One electron on the bare nuclei of C₄H₇NO (SMILES C=C(C)C(N)=O)

The 13 nuclei of C₄H₇NO are fixed by this idealized Z-matrix, in bohr and degrees:
C1
C2 C1 2.55
C3 C2 2.85 C1 123
C4 C2 2.8 C1 122 C3 175
N5 C4 2.55 C2 116 C1 35
O6 C4 2.3 C2 122 C1 −150
H7 C1 2.05 C2 122 C3 −175
H8 C1 2.05 C2 121 C3 0
H9 C3 2.05 C2 110 C1 −125
H10 C3 2.05 C2 112 C1 −5
H11 C3 2.05 C2 111 C1 115
H12 N5 1.9 C4 117 C2 175
H13 N5 1.9 C4 122 C2 10
One nonrelativistic electron in ℝ³ has H = −½Δ − Σ Zᵢ/rᵢ in atomic units. We enclose the deepest levels of this ion, C₄H₇NO⁴⁵⁺.

Bounds are rounded outwards (lower ones down, upper ones up). Percentages come from the printed numbers.

Near a nucleus Z, the other 12 attract by Φ + U₁ + U₂ + …, where the multipole Uₗ has the angular mean square (Mₗrˡ)²/(2l+1), so M₁ is the field. Its 1s level should be near e = −Z²/2 − Φ. Distances are shown rounded, but all sums use them unrounded.
C1: Φ = 6/2.55 + 6/4.75 + 6/4.68 + 7/5.44 + 8/6.68 + 2×1/2.05 + 1/6.12 + 2×1/5.02 + 1/6.04 + 1/7.32 ≈ 9.223, so e ≈ −27.223. The fields, 0.92 from C2, 0.27 from C4, 0.27 from C3, 0.24 from H7 and 8 more, combine to M₁ = 1.55; M₂ = 0.482 and M₃ = 0.206.
C2: Φ = 6/2.55 + 6/2.85 + 6/2.8 + 7/4.54 + 8/4.47 + 1/4.03 + 1/4.01 + 1/4.04 + 1/4.09 + 1/4.06 + 1/6.26 + 1/4.88 ≈ 11.534, so e ≈ −29.534. The fields, 0.92 from C1, 0.77 from C4, 0.74 from C3, 0.40 from O6 and 8 more, combine to M₁ = 0.551; M₂ = 0.559 and M₃ = 0.273.
C3: Φ = 6/4.75 + 6/2.85 + 6/4.76 + 7/6.95 + 8/5.35 + 1/6.63 + 1/5.20 + 3×1/2.05 + 1/8.44 + 1/7.46 ≈ 9.192, so e ≈ −27.192. The fields, 0.74 from C2, 0.28 from O6, 0.27 from C1, 0.26 from C4 and 8 more, combine to M₁ = 1.33; M₂ = 0.256 and M₃ = 0.199.
C4: Φ = 6/4.68 + 6/2.8 + 6/4.76 + 7/2.55 + 8/2.3 + 1/5.16 + 1/6.55 + 1/5.25 + 1/6.54 + 1/5.29 + 1/3.81 + 1/3.90 ≈ 12.306, so e ≈ −30.306. The fields, 1.5 from O6, 1.1 from N5, 0.77 from C2, 0.27 from C1 and 8 more, combine to M₁ = 0.276; M₂ = 0.795 and M₃ = 0.446.
N5: Φ = 6/5.44 + 6/4.54 + 6/6.95 + 6/2.55 + 8/4.24 + 1/5.04 + 1/7.46 + 1/7.22 + 1/8.52 + 1/7.78 + 2×1/1.9 ≈ 9.298, so e ≈ −33.798. The fields, 0.92 from C4, 0.45 from O6, 0.29 from C2, 0.28 from H12 and 8 more, combine to M₁ = 1.58; M₂ = 0.504 and M₃ = 0.238.
O6: Φ = 6/6.68 + 6/4.47 + 6/5.35 + 6/2.3 + 7/4.24 + 1/7.31 + 1/8.38 + 1/5.58 + 1/7.35 + 1/5.10 + 1/4.63 + 1/5.94 ≈ 8.775, so e ≈ −40.775. The fields, 1.1 from C4, 0.39 from N5, 0.30 from C2, 0.21 from C3 and 8 more, combine to M₁ = 2.06; M₂ = 0.602 and M₃ = 0.223.

Cutting space into disjoint balls and their exterior, with Neumann conditions, lowers every level. For a nucleus alone in a ball of radius d, the slopes of hydrogen's regular s and p solutions at Zd give floors, in units of Z²: O (d = 0.9) has its first two levels above −0.501×64 and −0.167×64; N (d = 0.8) has its first two levels above −0.503×49 and −0.181×49; C (d = 0.8) has its first two levels above −0.509×36 and −0.193×36; H (d = 0.6) has no level under −2.557. In C4's ball the others attract by at most Σ Z/(distance − 0.8) ≈ 6/3.88 + 6/2 + 6/3.96 + 7/1.75 + 8/1.5 + 1/4.36 + 1/5.75 + 1/4.45 + 1/5.74 + 1/4.49 + 1/3.01 + 1/3.10, which rounds up to 17.1. The exterior's potential is harmonic, so it is lowest on some ball's surface. For each ball, here are that attraction, the floors under its first two levels, and the floor under the potential on its surface.
ball | others | first | second | surface
C1, C3 | 12.0 | −30.4 | −19.0 | −19.5
C2 | 15.4 | −33.8 | −22.4 | −22.9
C4 | 17.1 | −35.5 | −24.1 | −24.6
N5 | 12.3 | −37.0 | −21.2 | −21.1
O6 | 11.9 | −44.0 | −22.6 | −20.8
H13 (the worst H) | 13.6 | −16.2 | – | −15.3
So at most 6 levels lie under ρ = −24.6, set by C4's surface, and the ground energy is at least −44, against −1058 for the united atom.

With that count, Temple's lower bound lies about σ²/(−24.6 − e) under the energy of a trial function with variance σ². A plain 1s has σ² ≈ M₁²/Z² + 9M₂²/2Z⁴ + 45M₃²/Z⁶. The factor 1 + Σ Uₗ(1/(lZ²) + r/((l+1)Z)), over l ≤ L, cancels those multipoles and gains about 9M₁²/4Z⁴ + 15M₂²/2Z⁶ + 525M₃²/8Z⁸.
C1: σ² ≈ 1.55²/36 + 0.482²/288 + 0.206²/1037 ≈ 0.068, and with every remainder bounded it is at most 0.069, costing 0.069/2.62 = 0.026. Polarizing gains 0.0042 + 3.7×10⁻⁵ + 1.7×10⁻⁶, and leaves σ² ≤ 0.0015, 0.00025, 0.00018 for L = 1, 2, 3.
C2: σ² ≈ 0.551²/36 + 0.559²/288 + 0.273²/1037 ≈ 0.0096, and with every remainder bounded it is at most 0.0097, costing 0.0097/4.93 = 0.0020. Polarizing gains 0.00053 + 5.0×10⁻⁵ + 2.9×10⁻⁶, and leaves σ² ≤ 0.0013, 9.1×10⁻⁵, 9.6×10⁻⁶ for L = 1, 2, 3.
C3: σ² ≈ 1.33²/36 + 0.256²/288 + 0.199²/1037 ≈ 0.049, and with every remainder bounded it is at most 0.051, costing 0.051/2.59 = 0.020. Polarizing gains 0.0031 + 1.1×10⁻⁵ + 1.5×10⁻⁶, and leaves σ² ≤ 0.00057, 0.00016, 0.00011 for L = 1, 2, 3.
C4: σ² ≈ 0.276²/36 + 0.795²/288 + 0.446²/1037 ≈ 0.0045, and with every remainder bounded it is at most 0.0047, costing 0.0047/5.71 = 0.00082. Polarizing gains 0.00013 + 0.00010 + 7.8×10⁻⁶, and leaves σ² ≤ 0.0026, 0.00027, 3.0×10⁻⁵ for L = 1, 2, 3.
N5: σ² ≈ 1.58²/49 + 0.504²/534 + 0.238²/2614 ≈ 0.051, and with every remainder bounded it is at most 0.052, costing 0.052/9.20 = 0.0057. Polarizing gains 0.0023 + 1.6×10⁻⁵ + 6.4×10⁻⁷, and leaves σ² ≤ 0.00073, 8.2×10⁻⁵, 5.3×10⁻⁵ for L = 1, 2, 3.
O6: σ² ≈ 2.06²/64 + 0.602²/910 + 0.223²/5825 ≈ 0.067, and with every remainder bounded it is at most 0.068, costing 0.068/16.2 = 0.0042. Polarizing gains 0.0023 + 1.0×10⁻⁵ + 1.9×10⁻⁷, and leaves σ² ≤ 0.00062, 5.8×10⁻⁵, 4.5×10⁻⁵ for L = 1, 2, 3.

Lehmann's method treats the 6 functions together: if (H−λ)(H−ρ) is negative on the span of m of them, m levels lie between λ and ρ. Terms between sites are bounded by Cauchy–Schwarz. This and Ritz's upper bounds take 0.8 s of interval arithmetic. The table has each level's enclosure without polarization, its widths before rounding as L grows, and the best enclosure.
level | near | L=0 | widths at L=1, 2, 3 | best | width/Φ
1 | O6 | [−40.7795, −40.7753] | 4×10⁻⁵, 3×10⁻⁶, 2×10⁻⁶ | [−40.777681, −40.777678] | 3×10⁻⁵%
2 | N5 | [−33.8035, −33.7978] | 8×10⁻⁵, 8×10⁻⁶, 5×10⁻⁶ | [−33.800182, −33.800176] | 6×10⁻⁵%
3 | C4 | [−30.30678, −30.30595] | 0.0004, 5×10⁻⁵, 7×10⁻⁶ | [−30.306206, −30.306198] | 7×10⁻⁵%
4 | C2 | [−29.5364, −29.5343] | 0.0003, 2×10⁻⁵, 2×10⁻⁶ | [−29.534928, −29.534924] | 3×10⁻⁵%
5 | C1 | [−27.250, −27.223] | 0.0006, 9×10⁻⁵, 6×10⁻⁵ | [−27.22777, −27.22770] | 0.0008%
6 | C3 | [−27.212, −27.191] | 0.0002, 6×10⁻⁵, 4×10⁻⁵ | [−27.19508, −27.19504] | 0.0004%

The C levels spread over at least 3.11, from C4 up to C3. To more digits C1's e is in [−27.2234646, −27.2234645], so level 5 lies between 0.00423 and 0.00431 below it. The balls' −44 was 7.9% too low.